Two-electron density-matrix bounds for quartet CrF₆³⁻, (15e, 12o)

The model geometry, chosen for the quartet, is Oh, with these bond lengths in Å: each Cr–F 1.91. H is the Coulomb Hamiltonian of 15 electrons in the 12 natural orbitals of a ⁴Ag CASSCF/def2-SVP solution, with 33 inner orbitals (9 ag, 1 b₁g, 1 b₂g, 1 b₃g, 7 b₁u, 7 b₂u, 7 b₃u) kept full. This finite model is defined by its integrals in double precision, and its lower bounds say nothing about the continuum.

Orbitals (D2h labels; main atomic weights; outer means beyond the valence shells):
1 (b₁g): π(Cr–F); F2/F3/F5/F6 2p 96%
2 (b₂g): π(Cr–F); F1/F3/F4/F6 2p 96%
3 (b₃g): π(Cr–F); F1/F2/F4/F5 2p 96%
4 (ag): σ(Cr–F); F 2p 91%
5 (ag): σ(Cr–F); F1/F4 2p 50%, F3/F6 2p 30%
6 (ag): σ(Cr–F); F2/F5 2p 53%, F3/F6 2p 25%
7 (b₁g), 8 (b₂g), 9 (b₃g): Cr 3d
10 (ag): σ*(Cr–F2, Cr–F5); Cr 3d 80%, F2/F5 2p 8%
11 (ag): σ*(Cr–F); Cr 3d 80%
12 (ag): partly outer

The determinant Φ with occupations |222222111000⟩ and unpaired spins up lies at −1639.1497 hartree. E is H's lowest quartet eigenvalue, in millihartree (mEh) from there, and −E will be called the correlation energy. How closely does each positivity condition bound E, and what does it forbid?

Energy bounds are rounded outwards (lower ones down, upper ones up). The gaps and percentages that follow come from the printed numbers, and are rounded down where marked ≥.

⟨H⟩ is linear in the one- and two-electron density matrices (the moments), so its minimum under conditions that every state obeys is a lower bound, here certified in interval arithmetic. The minimizing moments are called the optimum. With annihilators a, occupations n = a†a and their total N, ⟨B†B⟩ ≥ 0 for any linear combination B of monomials aa (D), a†a† (Q) or a†a (G). For aaa (T1) or a†aa (T2), the three-electron terms cancel in ⟨B†B + BB†⟩ ≥ 0. T2′ is ⟨B†B + CC†⟩ ≥ 0, where C is of type a†aa and B adds single annihilators to it. The moments are averaged over the quartet (Ψ's below, too), and obey the sum rules ⟨S²⟩ = 15/4 and ⟨X(N − 15)⟩ = 0 for X = 1 or a†a. So the 15 electrons form 30 singlet and 75 triplet pairs, and the 9 holes 21/2 and 51/2. The 1,482 distinct moments fill blocks of these sizes.
operators | Ag | B₁g | B₂g | B₃g
D, Q, spin 0 | 30 | 16 | 16 | 16
D, Q, spin 1 | 18 | 16 | 16 | 16
G, spin 0 | 48 | 32 | 32 | 32
G, spin 1 | 48 | 32 | 32 | 32
T1, spin 1/2 | 158 | 138 | 138 | 138
T1, spin 3/2 | 46 | 58 | 58 | 58
T2, spin 1/2 | 480 | 416 | 416 | 416
T2, spin 3/2 | 204 | 196 | 196 | 196

H couples Φ by V = 64 mEh to a function with occupations |222211111110⟩ that lies Δ = 1725 above it, so those two alone reach about Δ/2 − √(V² + Δ²/4) = −2.4. Full CI (37,488 ⁴Ag functions) gives a state Ψ with the leading weights |222222111000⟩ 0.988, |222211111110⟩ 0.0013, |222220111200⟩ 0.0013, |222202111020⟩ 0.0013, |222221111100⟩ 0.0011, |222212111010⟩ 0.0011 and occupations 1.999, 1.999, 1.999, 1.997, 1.992, 1.992, 1.001, 1.001, 1.001, 0.008, 0.008, 0.004. Ψ proves E ≤ −19.2167 and is numerically exact, so a lower bound's gap to that is its own slack. Among cheaper upper bounds, CISD (511 functions) gives −18.52, CISDT (3,706 functions) gives −19.157 and CISDTQ (13,372 functions) gives −19.2120, with excitations counted by orbital occupations.

In the ladder, Pauli caps each spin orbital at one electron. An eigenvalue is the least value of a condition's mean square over B with coefficients of norm 1, and the last column has those below −10⁻⁵ of the next two conditions, at each optimum.
conditions | E ≥ | gap | gap over −E | seconds | eigenvalues
D | −7729 | 7709.7833 | 40120% | 0.8 | Q −2.9, G −20
D+Pauli | −7622 | 7602.7833 | 39563% | 0.9 | Q −1.0, G −13
DQ | −859 | 839.7833 | 4370% | 1.1 | G −2.4, T1 −0.50
DG | −27.71 | 8.4933 | 44% | 1.8 | Q −0.024, T1 −0.022
DQG | −25.45 | 6.2333 | 32% | 2.1 | T1 −0.0028, T2 −0.0045
DQG+T1 | −21.86 | 2.6433 | 14% | 5.1 | T2 −0.0015, T2′ −0.0020
DQG+T2 | −20.211 | 0.9943 | 5.2% | 42 | T1 −0.00009, T2′ −0.00044
DQG+T1+T2 | −20.148 | 0.9313 | 4.8% | 47 | T2′ −0.00042
DQG+T1+T2′ | −19.3852 | 0.1685 | 0.88% | 49 | –

D alone lets orbital 1 [π(Cr–F)] hold 3.68 electrons, and Pauli closes 1.4% of the D gap.

The D+Pauli optimum violates Q, for example on orbital 7 [Cr 3d]. For B = a†₇↑a†₇↓, B†B = (1−n₇↑)(1−n₇↓) = 1 − n₇↑ − n₇↓ + n₇↑n₇↓ has the rounded mean 0.000 in Ψ, but −0.995 in that optimum. In all, Q closes 89% of the D+Pauli gap. Imposing this inequality alone gives E ≥ −7506, or 1.7% of the gain from Q.

The DQ optimum violates G, for example on orbitals 10 [σ*(Cr–F2, Cr–F5)] and 11 [σ*(Cr–F)]. For B = a†₁₁↑a₁₀↑, B†B = n₁₀↑(1−n₁₁↑) = n₁₀↑ − n₁₀↑n₁₁↑ has the mean 0.004 in Ψ, but −0.975 in that optimum. In all, G closes 99.3% of the DQ gap. Imposing this inequality alone gives E ≥ −785, or 8.9% of the gain from G. All of G on these 2 orbitals gives E ≥ −766, or 11% of that gain.

The DG optimum violates Q, for example on orbitals 1 [π(Cr–F)] and 7 [Cr 3d]. Take B₁ = a†₇↑a†₇↓ and B₂ = a†₁↑a†₁↓.
rounded mean of | Ψ | DG
B₁†B₁ = (1−n₇↑)(1−n₇↓) = 1 − n₇↑ − n₇↓ + n₇↑n₇↓ | 0.000 | 0.004
B₂†B₂ = (1−n₁↑)(1−n₁↓) = 1 − n₁↑ − n₁↓ + n₁↑n₁↓ | 0.000 | −0.001
B₁†B₂ = a₇↓a₇↑a†₁↑a†₁↓ = a†₁↑a†₁↓a₇↓a₇↑ | 0.000 | −0.013
The last column's −0.001 for B₂ is already impossible, and the cross term makes it worse. For B = B₁ + B₂, ⟨B†B⟩ = 0.004 − 0.001 − 2×0.013 = −0.023, against 0.000 in Ψ. In all, Q closes 27% of the DG gap. Imposing this 2×2 block alone gives E ≥ −27.60, or 4.9% of the gain from Q. All of Q on these 2 orbitals gives E ≥ −27.57, or 6.2% of that gain.

The DQG optimum violates T1, for example on orbitals 8 [Cr 3d] and 11 [σ*(Cr–F)]. For B = a₁₁↑a₈↓a₈↑ (braces are anticommutators), {B†, B} = n₈↑n₈↓n₁₁↑ + (1−n₈↑)(1−n₈↓)(1−n₁₁↑) = 1 − n₈↑ − n₈↓ − n₁₁↑ + n₈↑n₈↓ + n₈↑n₁₁↑ + n₈↓n₁₁↑ has the mean 0.0002 in Ψ, but −0.0011 in that optimum. In all, T1 closes 58% of the DQG gap. Imposing this inequality alone gives E ≥ −25.43, or 0.6% of the gain from T1. All of T1 on these 2 orbitals gives E ≥ −25.43, or 0.6% of that gain.

The DQG optimum violates T2, for example on orbitals 5, 6 [σ(Cr–F)], 10 [σ*(Cr–F2, Cr–F5)], 11 [σ*(Cr–F)] and 12 [partly outer]. Take B₁ = a†₁₀↓a₁₂↑a₅↑ and B₂ = a†₁₁↓a₁₂↑a₆↑.
rounded mean of | Ψ | DQG
{B₁†, B₁} = n₅↑(1−n₁₀↓)n₁₂↑ + (1−n₅↑)n₁₀↓(1−n₁₂↑) = n₁₀↓ − n₅↑n₁₀↓ + n₅↑n₁₂↑ − n₁₀↓n₁₂↑ | 0.0015 | 0.0000
{B₂†, B₂} = n₆↑(1−n₁₁↓)n₁₂↑ + (1−n₆↑)n₁₁↓(1−n₁₂↑) | 0.0015 | 0.0000
{B₁†, B₂} = −[n₁₂↑ + (1−n₁₂↑)]a†₅↑a†₁₁↓a₁₀↓a₆↑ = −a†₅↑a†₁₁↓a₁₀↓a₆↑ | −0.0004 | −0.0007
In the last column B₁ has a mean square of about zero, which by Cauchy–Schwarz leaves no room for such a cross term. For B = B₁ + B₂, ⟨B†B + BB†⟩ = 0.0000 + 0.0000 − 2×0.0007 = −0.0014, against 0.0022 in Ψ. In all, T2 closes 84% of the DQG gap. Imposing this 2×2 block alone gains next to nothing. All of T2 on these 5 orbitals gives E ≥ −25.01, or 8.4% of the gain from T2.

T2 closes 65% of the DQG+T1 gap. Its eigenvalue −0.0015 at that optimum belongs to B = 0.31 n₈↑a₁₀↑ + 0.31 n₈↓a₁₀↑ + 0.30 n₉↑a₁₀↑ + 0.30 n₉↓a₁₀↑ + 0.30 n₇↑a₁₀↑ + …

T2′ closes 82% of the DQG+T1+T2 gap. Its eigenvalue −0.00042 at that optimum belongs to B = 0.97 a₁₂↑ + …

The optima's moments, here and above, are uncertified. In this selection, n with no arrow counts both spins, and S is an orbital's spin.
rounded mean of | Ψ | DQG+T1+T2′ | DQG+T1 | DQG | DQ
n₁, n₂, n₃ | 1.999 | 1.999 | 1.999 | 1.999 | 1.507
n₄ | 1.997 | 1.997 | 1.997 | 1.995 | 1.942
n₅, n₆ | 1.992 | 1.991 | 1.991 | 1.989 | 1.743
n₇, n₈, n₉ | 1.001 | 1.001 | 0.999 | 1.000 | 1.002
n₁₀, n₁₁ | 0.008 | 0.008 | 0.012 | 0.012 | 0.776
n₁₂ | 0.004 | 0.004 | 0.005 | 0.007 | 0.492
a†₁₁↑a†₁₁↓a₅↓a₅↑ | −0.036 | −0.036 | −0.036 | −0.040 | −0.071
a†₁₂↑a†₁₂↓a₅↓a₅↑ | −0.014 | −0.014 | −0.017 | −0.025 | −0.016
a†₁₂↑a†₁₂↓a₄↓a₄↑ | −0.013 | −0.013 | −0.018 | −0.025 | −0.025
S₇·S₈ | 0.250 | 0.250 | 0.249 | 0.250 | 0.000

So −19.3852 ≤ E ≤ −19.2167. CISD provably holds at least 18.52/25.45 ≥ 72.7% of the correlation energy by DQG, and 18.52/19.3852 ≥ 95.5% by DQG+T1+T2′.